A moment bootstrap for the attractive Hubbard model on a two-dimensional net with four-rings, 8-rings and four sites per cell at n = 1/2

Spin-½ electrons move on an infinite two-dimensional lattice with sites A, B, C and D in each cell. Each cell's bonds, with the far end's cell offset in brackets, are of two types:
  α: A–B, A–B(1,0)
  β: A–C, A–D, A–C(1,1), D–A(1,1)
Coordination numbers are 6 for A, and 2 for B, C and D.

  H = −Σ_bonds t T_ij + Σ_sites U d_i,

with T_ij = Σ_σ (c†_iσ c_jσ + h.c.), n_i = n_i↑ + n_i↓ and d_i = n_i↑ n_i↓. Here t = 1 and U = −4. There are n = 1/2 electrons per site, or 2 per cell, and e is the ground-state energy per site. Which families of operators raise the lower bound on e most?

Bounds on e are rounded outwards (lower ones down, upper ones up). Gaps and percentages come from the rounded bounds.

For any operators O_a, the matrix ⟨O_a† O_b⟩ is positive semidefinite. The expectation values (moments) of a ground state averaged over the symmetries of H obey this. So the least energy of all symmetric moments that do, and that have the given density, is a lower bound, which a sum of squares certifies. Sites are named by position, so B10 is site B of cell (1,0). The equations of motion
  [c↑(A11), H] = −[c↑(D00) + c↑(B11) + c↑(C11) + c↑(D11) + c↑(B21) + c↑(C22)] − 4 n↓(A11) c↑(A11),
  [c↑(B10), H] = −[c↑(A00) + c↑(A10)] − 4 n↓(B10) c↑(B10),
  [c↑(C11), H] = −[c↑(A00) + c↑(A11)] − 4 n↓(C11) c↑(C11)
suggest which O to try.

Positive density matrices on single bonds, kept throughout, give e ≥ −2.30278. At that optimum the amplitudes g = ⟨c†_i↑ c_j↑⟩ around site A have Σg² = 6 × 0.27735² ≈ 0.462, above Pauli's limit ⟨n↑⟩(1 − ⟨n↑⟩) = 0.569 × 0.431 ≈ 0.245. Operators are taken from windows: those of radius 0 to 3, counted in bonds, around the sites A00 B00 hold 2, 8, 16 and 32 sites. Taking as O every c_i and c†_i in the largest window gives −2.03665. That optimum has Σg² = 2 × 0.201² + 4 × 0.193² ≈ 0.230. The site is empty, spin up, spin down or doubly occupied with probabilities 0.442, 0.035, 0.035 and 0.488, for which Cauchy–Schwarz allows 0.035(√0.442 + √0.488)² ≈ 0.065, so no state has these moments. Adding b_iσ = (2n_i,−σ − 1)c_iσ gives −1.69166. With windows of radius 0, 1, 2 and 3 this bound is −2.30278, −1.80859, −1.71677 and −1.69166.

Upper bounds come from trial states. Uncorrelated sites, filled at random so as to minimize just the on-site terms, have energy −1. A Hartree–Fock state with no appreciable local spins and about equal densities on equivalent sites gives e ≤ −1.61197. Separate strips holding 11/12 of the bonds, in matrix-product states of bond dimension 120, give e ≤ −1.60651. A gap is the distance from a lower bound to −1.61197, relative to the energy −1 + 1.61197 = 0.61197 gained over the uncorrelated sites.

Each round now tries every remaining family and keeps the best. One-site operators fill the window of radius 2, and the others that of radius 1, which has 7 bonds. Here a pair i, j is a bond; a triple i, j, k is any three connected sites; l is two bonds from i; ñ_i = n_i − 1; S is the spin. Adjoints and all spin components are included. The 4-site ρ is the density matrix of the sites A00 B00 D00 C11. A ground state also has ⟨[H, O]⟩ = 0, which is tried for number-conserving O of low degree whose equation needs no new moments. Trials above a size limit were skipped. Each entry is the rise of the rounded lower bound, in percent of the distance 0.07969 from −1.69166 to the upper bound, and 0 stands for anything under 0.05.
family | new moments at first | round 1 | round 2 | round 3 | round 4 | round 5 | round 6
{n_i, n_i², S_i, c†_i c_j} | 201 | 0 | 0 | 0 | 0 | 0 | 0.1
{c_i c_i, c_i c_j} | 63 | 0 | 0 | 0.9 | 0.7 | 0.5 | 0.6
ñ_i c_j | 196 | 3.2 | kept | kept | kept | kept | kept
S_i c_j | 204 | 2.3 | 2.3 | 2.5 | 2.3 | kept | kept
c†_i c_j c_j | 195 | 1.8 | 8.5 | kept | kept | kept | kept
S_i S_j | 18 | 0 | 0 | 0 | 0 | 0 | 0
S_i b_j | 204 | 2.9 | 2.9 | 1.0 | 0.8 | not tried | not tried
c†_i c_j c_k | 1309 | 1.4 | not tried | not tried | not tried | not tried | not tried
ñ_i c_l | 370 | 0.8 | 2.9 | 2.9 | kept | kept | kept
4-site ρ | 491 | 0 | 0.6 | 2.6 | 1.9 | not tried | not tried
⟨[H, O]⟩ = 0 | 0 | 0.6 | 0.3 | 0.7 | 0.6 | 2.3 | kept
Once ñ_i c_j is in, the gain from c†_i c_j c_j grows from 1.8% to 8.5%. Once ñ_i c_j is in, the gain from ñ_i c_l grows from 0.8% to 2.9%.

In the ladder each row adds to those above it. The last columns are some uncertified means at one optimum. Sums and limits use their unrounded values.
added | moments | largest matrix | seconds for this solve alone | lower bound | gap | d_i on A | d_i on B | d_i on C and D | T_ij on α | T_ij on β | Σg² | its Cauchy–Schwarz limit
bonds only | 26 | 4 | <0.1 | −2.30278 | 113% | 0.479 | 0.053 | 0.053 | 1.109 | 1.109 | 0.462 | 0.147
c_i | 81 | 32 | <0.1 | −2.03665 | 69% | 0.488 | 0.143 | 0.115 | 0.804 | 0.774 | 0.230 | 0.065
b_i | 213 | 64 | 0.1 | −1.69166 | 13% | 0.431 | 0.121 | 0.054 | 0.744 | 0.659 | 0.178 | 0.206
ñ_i c_j | 409 | 78 | 0.3 | −1.68909 | 13% | 0.442 | 0.083 | 0.065 | 0.724 | 0.672 | 0.178 | 0.207
c†_i c_j c_j | 622 | 92 | 0.6 | −1.68228 | 11% | 0.444 | 0.070 | 0.065 | 0.721 | 0.678 | 0.180 | 0.211
ñ_i c_l | 1065 | 124 | 2 | −1.68000 | 11% | 0.448 | 0.071 | 0.062 | 0.726 | 0.674 | 0.180 | 0.210
S_i c_j | 1349 | 138 | 3 | −1.67814 | 11% | 0.452 | 0.070 | 0.060 | 0.728 | 0.673 | 0.179 | 0.210
⟨[H, O]⟩ = 0 | 1349 | 138 | 4 | −1.67629 | 11% | 0.459 | 0.063 | 0.057 | 0.729 | 0.676 | 0.181 | 0.211
{c_i c_i, c_i c_j} | 1386 | 138 | 4 | −1.67585 | 10% | 0.458 | 0.064 | 0.057 | 0.728 | 0.676 | 0.181 | 0.211
A spin with six neighbours has Σ_j S_i·S_j ≥ −2. In the row 'c_i', site A holds a spin with probability 0.070, which allows −0.140, yet the sum is −0.313. The later rows respect this to 0.01 at that site.

From the bound −1.67585 after round 6, leaving out c_i costs 0.13261; b_i costs 0.09859; c†_i c_j c_j costs 0.00894; ñ_i c_j costs 0.00487; S_i c_j costs 0.00330; ⟨[H, O]⟩ = 0 costs 0.00188; ñ_i c_l costs 0.00152; {c_i c_i, c_i c_j} costs 0.00044.

The gap 0.06388 of the best bound splits among the terms of H by the difference of their uncertified means:
term | coefficient per site | mean in the bound | in the best trial state | part of the gap
d_i on A | −1 | 0.4578 | 0.5836 | −0.126
d_i on B | −1 | 0.0635 | 0.0075 | 0.056
d_i on C and D | −2 | 0.0572 | 0.0056 | 0.103
T_ij on α bonds | −0.5 | 0.7284 | 0.7111 | 0.009
T_ij on β bonds | −1 | 0.6760 | 0.6542 | 0.022

Result: −1.67585 ≤ e ≤ −1.61197, a gap of 10%.